Covering a molecule with small reduced density matrices: 10 electrons in 8 orbitals of glyoxylic acid with its C2–C3 bond stretched to 1.70 Å

Glyoxylic acid (C₂H₂O₃, SMILES O=CC(=O)O, with its heavy atoms numbered from the left), with its C2–C3 bond stretched from 1.53 to 1.70 Å. It lies in the xy plane. Bond lengths in Å: O1–C2 1.19; C3–O4 1.20. We keep 10 electrons in 8 atom-centred combinations of RHF/6-31G orbitals, and freeze the other 28. They are 1 = sp(O4), 2 = pz(O1), 3 = pz(C2), 4 = pz(C3), 5 = pz(O4), 6 = p(O4), 7 = sp(C2→C3), 8 = sp(C3→C2).

H = Σ h_pq E_pq + ½ Σ (pq|rs)(E_pq E_rs − δ_qr E_ps), where E_pq = a_p†a_q + b_p†b_q, and a and b annihilate up and down electrons. Our bounds are for this finite model, defined by these rounded integrals, with h_pq = h_qp, (pq|rs) = (qp|rs) = (rs|pq) and all others zero. Repulsion integrals under 3 were replaced by their mean field. All energies are in millihartree.
h11 = −5003, h22 = −2524, h33 = −2935, h44 = −3470, h55 = −4727, h66 = −4683, h77 = −3244, h88 = −3747, h16 = −26, h17 = −14, h18 = 31, h23 = −149, h24 = 7, h25 = −3, h34 = −58, h35 = 9, h45 = −149, h67 = −14, h68 = −124, h78 = −351
(11|11) = 879, (11|22) = 134, (11|33) = 185, (11|44) = 321, (11|55) = 744, (11|66) = 719, (11|77) = 207, (11|88) = 301, (22|22) = 828, (22|33) = 371, (22|44) = 196, (22|55) = 143, (22|66) = 146, (22|77) = 359, (22|88) = 241, (33|33) = 642, (33|44) = 280, (33|55) = 199, (33|66) = 204, (33|77) = 602, (33|88) = 350, (44|44) = 632, (44|55) = 367, (44|66) = 363, (44|77) = 339, (44|88) = 608, (55|55) = 804, (55|66) = 702, (55|77) = 224, (55|88) = 338, (66|66) = 756, (66|77) = 232, (66|88) = 346, (77|77) = 752, (77|88) = 453, (88|88) = 784
(14|14) = 3, (15|15) = 116, (16|16) = 109, (23|23) = 5, (37|37) = 61, (45|45) = 6, (46|46) = 3, (48|48) = 72, (56|56) = 39, (68|68) = 5, (78|78) = 12
(11|16) = −4, (11|17) = 4, (11|18) = 4, (11|45) = −13, (11|67) = 8, (22|16) = 3, (22|23) = −17, (22|24) = 3, (22|34) = −3, (22|67) = 4, (22|68) = −6, (22|78) = −18, (33|16) = 9, (33|17) = −6, (33|23) = −7, (33|34) = −6, (33|35) = 3, (33|67) = 6, (33|68) = −6, (33|78) = −4, (44|17) = −3, (44|23) = −3, (44|24) = 3, (44|34) = −6, (44|45) = −4, (44|67) = −3, (55|17) = 3, (55|34) = −3, (55|45) = −6, (55|67) = 6, (55|68) = 6, (66|17) = 3, (66|34) = −3, (66|45) = −5, (66|67) = 7, (66|68) = 8, (77|16) = 9, (77|17) = −8, (77|23) = −12, (77|45) = −3, (77|67) = 7, (77|68) = −8, (77|78) = 9, (88|16) = 6, (88|17) = −4, (88|18) = −3, (88|23) = −5, (88|45) = −9, (88|68) = −11, (88|78) = 15
(14|15) = −8, (14|48) = −7, (15|48) = 7, (15|58) = −4, (16|18) = −5, (16|67) = 3, (16|68) = −4, (27|37) = −4, (34|78) = 3, (37|38) = 3, (37|47) = 5, (37|48) = 15, (38|48) = 5, (45|68) = 3, (46|48) = −5, (47|48) = 4, (48|56) = 3, (48|58) = −4

We want to raise a lower bound on the energy E of the lowest singlet by treating small clusters of orbitals exactly. Which clusters should they be, and how much does it matter that they agree where they overlap? The variational 2-RDM (two-electron reduced density matrix) lower bound, or bootstrap, is a semidefinite program. Its unknowns are the one- and two-body moments (expectation values), and it minimizes ⟨H⟩ under conditions that the true state meets. The moments that it finds, the minimizer, need not be those of any state. They can be taken real, and averaged over spin rotations and the changes of orbitals' signs that leave H unchanged. We start with the sum rules ⟨N⟩ = 10, ⟨E_pq N⟩ = 10⟨E_pq⟩ and ⟨S²⟩ = 0, and with ⟨O†O⟩ ≥ 0 for every O that removes two electrons (the P condition), adds two (Q) or moves one (G). At each step we try several further conditions, and keep the cheapest that gains at least three quarters as much as the best.

For orbital 1, say, α1 = a1†a1, β1 = b1†b1, α1′ = 1 − α1, n1 = E11, q1 = n1 − 1, S1 is its spin, and s1 projects on single occupation. A configuration lists the number of electrons in each orbital. The upper bound comes from a trial state, here the lowest singlet eigenvector, at −24267.841. Its main configurations, with their weights rounded down, are 21111211 22.2%, 21102211 13.2%, 22011211 8.7%, 21111202 7.8%, 21111220 6.5%, 21102202 5.6%. Numbers are computed in floating point unless they are called proved. Proved bounds are rounded outwards. Unproved energies and gains can be off by 1 in their last digit, as we round them so that they add up. Working uses the printed numbers, an expectation value given without working uses the unrounded moments, and a 0 may be a small number rounded.

Step 1. P, Q and G give −24275.398, which leaves a gap of 7.557. We show a few of the moments, rounded, in units of 10⁻⁴. We mostly pick ones that differ a lot from the trial state's, or that a test below depends on.
moment | meaning | trial state | minimizer
S2·S8 | spin correlation of pz(O1) and sp(C3→C2) | 189 | 301
S3·S7 | spin correlation of pz(C2) and sp(C2→C3) | 199 | 322
S4·S8 | spin correlation of pz(C3) and sp(C3→C2) | 176 | 281
S5·S8 | spin correlation of pz(O4) and sp(C3→C2) | −196 | −286
S7·S8 | spin correlation of sp(C2→C3) and sp(C3→C2) | −4202 | −4286
E43 | an electron from pz(C2) to pz(C3) | 1302 | 1454
E86 | an electron from p(O4) to sp(C3→C2) | 2248 | 2293
Against the trial state, the minimizer changes the terms of H that move no electrons by −11.24. Among the others, it saves most on moving an electron from pz(C2) to pz(C3) (−2.47), then an electron from p(O4) to sp(C3→C2) (−1.11), then a pair from pz(C3) to sp(C3→C2) (−0.86).

Erdahl's T1 condition is ⟨O†O + OO†⟩ ≥ 0 for any sum O of products of three annihilators. The three-body terms cancel. T2 is like T1, but for products of a creator followed by two annihilators. The negative eigenvalues of the whole T1 matrix, over spin orbitals, add up to −1752 in those units, with most weight on products of the orbitals 478 (8%), 578 (8%), 378 (6%) and 278 (5%). Those of T2 add up to −9095, led by 5†78 (3%), 4†78 (3%), 7†78 (2%) and 8†78 (2%).

To find the numbered tests, we scan thousands of simple inequalities at the minimizer, and pick a few that it breaks, favouring short ones with a large estimated gain.

(1) This tests the amplitude for moving an electron from pz(C3) to pz(O4) with the T2 operators u = b5†a7a8, v = b4†a7a8 and w = b7†a4a8, writing (u,v) for ⟨u†v + vu†⟩.
(u,u) = ⟨β5′α7α8 + β5α7′α8′⟩ = ⟨β5 − β5α7 − β5α8 + α7α8⟩ = 6585 − 3128 − 3719 + 309 = 47
(v,v) = ⟨β4′α7α8 + β4α7′α8′⟩ = ⟨β4 − β4α7 − β4α8 + α7α8⟩ = 3451 − 1830 − 1671 + 309 = 259
(w,w) = ⟨α4β7′α8 + α4′β7α8′⟩ = ⟨β7 − α4β7 + α4α8 − β7α8⟩ = 4913 − 1830 + 1858 − 3167 = 1774
(u,v) = ⟨b5†b4 − b5†b4α7 − b5†b4α8⟩ = 4353 − 2186 − 2309 = −142
(u,w) = ⟨−a7†b7†b5a4⟩ = −136
(v,w) = ⟨−a7†b7†b4a4⟩ = 78
For O = 15u + 7v + w, (O,O) = 225(47) + 49(259) + 1774 + 210(−142) + 30(−136) + 14(78) = −7768, which is impossible. The trial state gives 5160.

(2) This tests the amplitude for moving an electron from p(O4) to sp(C3→C2) with the T1 operators u = b4a7a8, v = b4a6a7 and w = a4a7b8.
(u,u) = ⟨β4α7α8 + β4′α7′α8′⟩ = ⟨1 − β4 − α7 − α8 + β4α7 + β4α8 + α7α8⟩ = 10000 − 3451 − 4913 − 5390 + 1830 + 1671 + 309 = 56
(v,v) = ⟨β4α6α7 + β4′α6′α7′⟩ = ⟨α6′ − β4α6′ + β4α7 − α6′α7⟩ = 331 − 73 + 1830 − 313 = 1775
(w,w) = ⟨α4α7β8 + α4′α7′β8′⟩ = ⟨1 − α4 − α7 − β8 + α4α7 + α4β8 + α7β8⟩ = 10000 − 3451 − 4913 − 5390 + 1650 + 1671 + 3167 = 2734
(u,v) = ⟨a8†a6 − a8†a6β4 − a8†a6α7⟩ = 1146 − 326 − 1152 = −332
(u,w) = ⟨−a4†b8†b4a8⟩ = 187
(v,w) = ⟨a4†b8†b4a6⟩ = 15
For O = 16u + 3v − w, (O,O) = 256(56) + 9(1775) + 2734 + 96(−332) − 32(187) − 6(15) = −4901, which is impossible. The trial state gives 4150.

We can ask that a few orbitals have a positive reduced density matrix, with only the electron numbers and spins that the other orbitals can complete. Its higher moments are new unknowns, shared with any other condition on those orbitals.
A condition's cost is its number of Lagrange multipliers: one for an equation or inequality, and r(r + 1)/2 for each spin block with r rows, which makes 6304 for P, Q and G. Its least eigenvalue is that of its matrix at the current minimizer, in the moments' units, with a row for each distinct product of operators. Its gain is the rise in the bound when we add it and solve again. A density matrix has a row for each allowed state. Higher moments are chosen to make the least eigenvalue as large as possible, even where kept conditions share them.
We rank the small sets of orbitals by an estimate of their gain, and try the leading ones and a few others. Once we have kept two sets of four orbitals, we rank only sets of three, and try a set of four only if a test points to it or it was a runner-up in the last step.
condition | cost | least eigenvalue | gain
density matrix of {2,7,8} | 105 | −1.2 | 0.301
density matrix of {3,4,5} | 105 | −0.31 | 0.014
density matrix of {3,7,8} | 105 | −1.8 | 0.360
density matrix of {4,7,8} | 105 | −1.5 | 0.461
density matrix of {3,4,7,8} | 902 | −1.0 | 2.205
density matrix of {3,5,7,8} | 902 | −0.92 | 1.513
density matrix of {4,5,7,8} | 902 | −1.3 | 1.416
density matrix of {4,6,7,8} | 902 | −1.1 | 1.501
We keep the density matrix of {3,4,7,8}, and the gap falls to 5.352.

T2′ extends T2 by letting each of its two squares add its own single annihilators, on any of the same orbitals, to O. Braces limit O to some orbitals. Doublet or quartet limits O to that spin. An independent density matrix keeps its higher moments to itself, which matters only if it has two or more orbitals in common with another. Three-positivity is ⟨O†O⟩ ≥ 0 for every O with terms of degree one and three, with the three-body moments as new unknowns.
How much of that density matrix was needed? Each of these follows from it, and is tried in its place.
condition | cost | least eigenvalue | gain | part of its gain
T1 on {3,4,7,8} | 220 | −11 | 0.043 | 2%
quartet T2 on {3,4,7,8} | 300 | −24 | 0.584 | 26%
density matrices of {3,4,7}, {3,4,8}, {3,7,8} and {4,7,8} | 420 | −1.8 | 0.547 | 25%
independent density matrices of {3,4,7}, {3,4,8}, {3,7,8} and {4,7,8} | 420 | – | 0.542 | 25%
T2′ on {3,4,7,8} | 2928 | −59 | 1.608 | 73%
T1 on {3,4,7,8} plus T2′ on {3,4,7,8} | 3148 | – | 1.608 | 73%
three-positivity on {3,4,7,8} | 5732 | −56 | 1.903 | 86%

Step 2.
moment | meaning | trial state | minimizer
q3 | excess electrons in pz(C2) | −1972 | −1900
q3q4 | excess electrons in pz(C2) times excess electrons in pz(C3) | 469 | 408
S3·S4 | spin correlation of pz(C2) and pz(C3) | −141 | −295
S3·S5 | spin correlation of pz(C2) and pz(O4) | 96 | 216
E43 | an electron from pz(C2) to pz(C3) | 1302 | 1477

(3) X = q2 + q3 + q4 + q5, the electrons in pz(O1), pz(C2), pz(C3) and pz(O4) less 4, takes integer values, so X² ≥ X.
⟨X⟩ = ⟨q2 + q3 + q4 + q5⟩ = 1944 + (−1900) + (−3074) + 3163 = 133
⟨X²⟩ = ⟨4 − s2 − s3 − s4 − s5 + 2 q2q3 + 2 q2q4 + 2 q2q5 + 2 q3q4 + 2 q3q5 + 2 q4q5⟩ = 40000 − 6779 − 6687 − 5838 − 5856 + 2(−3151) + 2(−551) + 2(500) + 2(408) + 2(−558) + 2(−4024) = 88
⟨½X(X − 1)⟩ = ½(88) − ½(133) = −22.5, which is impossible. The trial state gives 11.1.

(4) X = α2 + α3 + α4 + α5 − 2 takes integer values, so X(X − 1) ≥ 0.
⟨½X(X − 1)⟩ = ⟨3 − 2 α2 − 2 α3 − 2 α4 − 2 α5 + α2α3 + α2α4 + α2α5 + α3α4 + α3α5 + α4α5⟩ = 30000 − 2(5972) − 2(4050) − 2(3463) − 2(6581) + 80 + 2143 + 3794 + 1260 + 2748 + 94 = −13, which is impossible. The trial state gives 9.5.

condition | cost | least eigenvalue | gain if independent | gain
density matrix of {1,2,3} | 105 | 0.03 | – | 0.000
density matrix of {2,3,4} | 105 | −1.2 | 0.327 | 0.355
density matrix of {2,3,5} | 105 | −0.88 | – | 0.111
density matrix of {2,3,7} | 105 | −0.28 | 0.025 | 0.029
density matrix of {2,3,4,5} | 902 | −0.91 | 1.161 | 1.194
density matrix of {2,3,4,7} | 902 | −0.74 | 1.342 | 1.501
density matrix of {3,5,7,8} | 902 | −0.16 | 0.006 | 0.015
density matrix of {4,6,7,8} | 902 | −0.81 | 0.615 | 0.914
We keep the density matrix of {2,3,4,7}, and the gap falls to 3.851.

Step 3.
moment | meaning | trial state | minimizer
q7 | excess electrons in sp(C2→C3) | −166 | −187
S2·S5 | spin correlation of pz(O1) and pz(O4) | −185 | −286
S3·S4 | spin correlation of pz(C2) and pz(C3) | −141 | −250
S7·S8 | spin correlation of sp(C2→C3) and sp(C3→C2) | −4202 | −4229
E43 | an electron from pz(C2) to pz(C3) | 1302 | 1421

The negative eigenvalues of T1 add up to −1383, led by 578 (9%), 478 (7%), 457 (5%) and 378 (5%). Those of T2 add up to −6092, led by 4†78 (2%), 7†78 (2%), 5†78 (2%) and 8†78 (2%).

(5) This tests the amplitude for moving an electron from sp(O4) to p(O4) with the T1 operators u = a6a7a8 and v = a1a7a8.
(u,u) = ⟨α6α7α8 + α6′α7′α8′⟩ = ⟨α6′ − α6′α7 − α6′α8 + α7α8⟩ = 322 − 306 − 314 + 307 = 9
(v,v) = ⟨α1α7α8 + α1′α7′α8′⟩ = ⟨α1′ − α1′α7 − α1′α8 + α7α8⟩ = 21 − 18 − 18 + 307 = 292
(u,v) = ⟨−a6†a1 + a6†a1α7 + a6†a1α8⟩ = −71 + 69 + 70 = 68
For O = 4u − v, (O,O) = 16(9) + 292 − 8(68) = −108, which is impossible. The trial state gives 170.

condition | cost | least eigenvalue | gain if independent | gain
density matrix of {1,6,7} | 105 | −0.02 | – | 0.000
density matrix of {1,7,8} | 105 | −0.06 | 0.001 | 0.001
density matrix of {4,6,7} | 105 | 0.02 | 0.000 | 0.011
density matrix of {6,7,8} | 105 | −0.97 | 0.109 | 0.154
density matrix of {1,6,7,8} | 902 | −0.34 | 0.360 | 0.481
density matrix of {2,3,4,5} | 902 | −0.74 | 0.683 | 0.875
density matrix of {4,6,7,8} | 902 | −0.80 | 0.766 | 0.945
We keep the density matrix of {4,6,7,8}, and the gap falls to 2.906.

Step 4.
moment | meaning | trial state | minimizer
S2·S4 | spin correlation of pz(O1) and pz(C3) | 83 | 137
S2·S5 | spin correlation of pz(O1) and pz(O4) | −185 | −249
S3·S4 | spin correlation of pz(C2) and pz(C3) | −141 | −210
E43 | an electron from pz(C2) to pz(C3) | 1302 | 1384
E23E42 | electrons from pz(C2) to pz(O1) and from pz(O1) to pz(C3) | −279 | −417
Against the trial state, the minimizer changes the terms of H that move no electrons by −2.60. Among the others, it saves most on moving an electron from pz(C2) to pz(C3) (−1.31), then an electron from sp(O4) to sp(C3→C2) (−0.64), then an electron from p(O4) to sp(C3→C2) (−0.43).

(6) This tests the amplitude for moving an electron from pz(C2) to pz(C3) with the T1 operators u = a2a3a5 and v = a2a4a5.
(u,u) = ⟨α2α3α5 + α2′α3′α5′⟩ = ⟨1 − α2 − α3 − α5 + α2α3 + α2α5 + α3α5⟩ = 10000 − 5977 − 4031 − 6587 + 68 + 3828 + 2707 = 8
(v,v) = ⟨α2α4α5 + α2′α4′α5′⟩ = ⟨1 − α2 − α4 − α5 + α2α4 + α2α5 + α4α5⟩ = 10000 − 5977 − 3452 − 6587 + 2120 + 3828 + 82 = 14
(u,v) = ⟨−a4†a3 + a4†a3α2 + a4†a3α5⟩ = −692 + 328 + 395 = 31
For O = u − v, (O,O) = 8 + 14 − 2(31) = −40, which is impossible. The trial state gives 13.4.

condition | cost | least eigenvalue | gain if independent | gain
density matrix of {1,4,7} | 105 | −0.01 | 0.000 | 0.001
density matrix of {1,6,7} | 105 | −0.07 | 0.003 | 0.003
density matrix of {1,6,8} | 105 | −0.06 | 0.003 | 0.003
density matrix of {1,7,8} | 105 | −0.12 | 0.004 | 0.005
density matrix of {1,6,7,8} | 902 | −0.21 | 0.388 | 1.084
density matrix of {2,3,4,5} | 902 | −0.78 | 0.678 | 0.833
The last addition has raised the gain of the density matrix of {1,6,7,8} from 0.481 to 1.084. We keep the density matrix of {1,6,7,8}, and the gap falls to 1.822.

Step 5.
moment | meaning | trial state | minimizer
S3·S4 | spin correlation of pz(C2) and pz(C3) | −141 | −176
S3·S6 | spin correlation of pz(C2) and p(O4) | −16 | −38
E43 | an electron from pz(C2) to pz(C3) | 1302 | 1359
E23E42 | electrons from pz(C2) to pz(O1) and from pz(O1) to pz(C3) | −279 | −356
E32E43 | electrons from pz(O1) to pz(C2) and from pz(C2) to pz(C3) | 949 | 1014

The negative eigenvalues of T1 add up to −847, led by 378 (8%), 457 (6%), 238 (6%) and 578 (6%). Those of T2 add up to −3379, led by 8†45 (2%), 7†23 (2%), 3†27 (2%) and 7†45 (2%).

(7) This tests the amplitude for moving an electron from pz(C2) to pz(C3) with the T1 operators u = a2a3a5, v = a2a4a5 and w = a3a4a5.
(u,u) = ⟨α2α3α5 + α2′α3′α5′⟩ = ⟨1 − α2 − α3 − α5 + α2α3 + α2α5 + α3α5⟩ = 15
(v,v) = ⟨α2α4α5 + α2′α4′α5′⟩ = ⟨1 − α2 − α4 − α5 + α2α4 + α2α5 + α4α5⟩ = 13
(w,w) = ⟨α3α4α5 + α3′α4′α5′⟩ = ⟨1 − α3 − α4 − α5 + α3α4 + α3α5 + α4α5⟩ = 2
(u,v) = ⟨−a4†a3 + a4†a3α2 + a4†a3α5⟩ = 22
(u,w) = ⟨a4†a2 − a4†a2α3 − a4†a2α5⟩ = 14
(v,w) = ⟨−a3†a2 + a3†a2α4 + a3†a2α5⟩ = −5
For O = u − v − w, (O,O) = 15 + 13 + 2 − 2(22) − 2(14) + 2(−5) = −52, which is impossible. The trial state gives 24.4.

condition | cost | least eigenvalue | gain if independent | gain
density matrix of {1,2,3} | 105 | 0.05 | 0.000 | 0.000
density matrix of {1,2,4} | 105 | 0.01 | 0.000 | 0.000
density matrix of {2,3,5} | 105 | −0.02 | 0.000 | 0.004
density matrix of {3,4,5} | 105 | −0.23 | 0.016 | 0.017
density matrix of {2,3,4,5} | 902 | −0.69 | 0.323 | 0.414
We keep the density matrix of {2,3,4,5}, and the gap falls to 1.408.

These five additions cost 4510. Leaving out each addition in turn would lose 1.570, 0.756, 1.194, 0.665 and 0.414. For comparison, P, Q and G would leave 2.139 with all of T1 at a cost of 15792, or 0.164 with all of T2′ at a cost of 164856.

For the conditions that we kept, the Lagrange multipliers write H as a constant plus terms with nonnegative expectation values (a sum-of-squares certificate, too long to print). Rounding them and the trial state, checking in exact arithmetic and rounding the result outwards proves −24269.250 ≤ E ≤ −24267.841.
Evaluating the certificate in the trial state shows where the remaining gap is, rounded so as to add up: 0.024 in P, 0.156 in Q, 0.664 in G, 0.157 in the density matrix of {3,4,7,8}, 0.050 in the density matrix of {2,3,4,7}, 0.139 in the density matrix of {4,6,7,8}, 0.026 in the density matrix of {1,6,7,8} and 0.192 in the density matrix of {2,3,4,5}.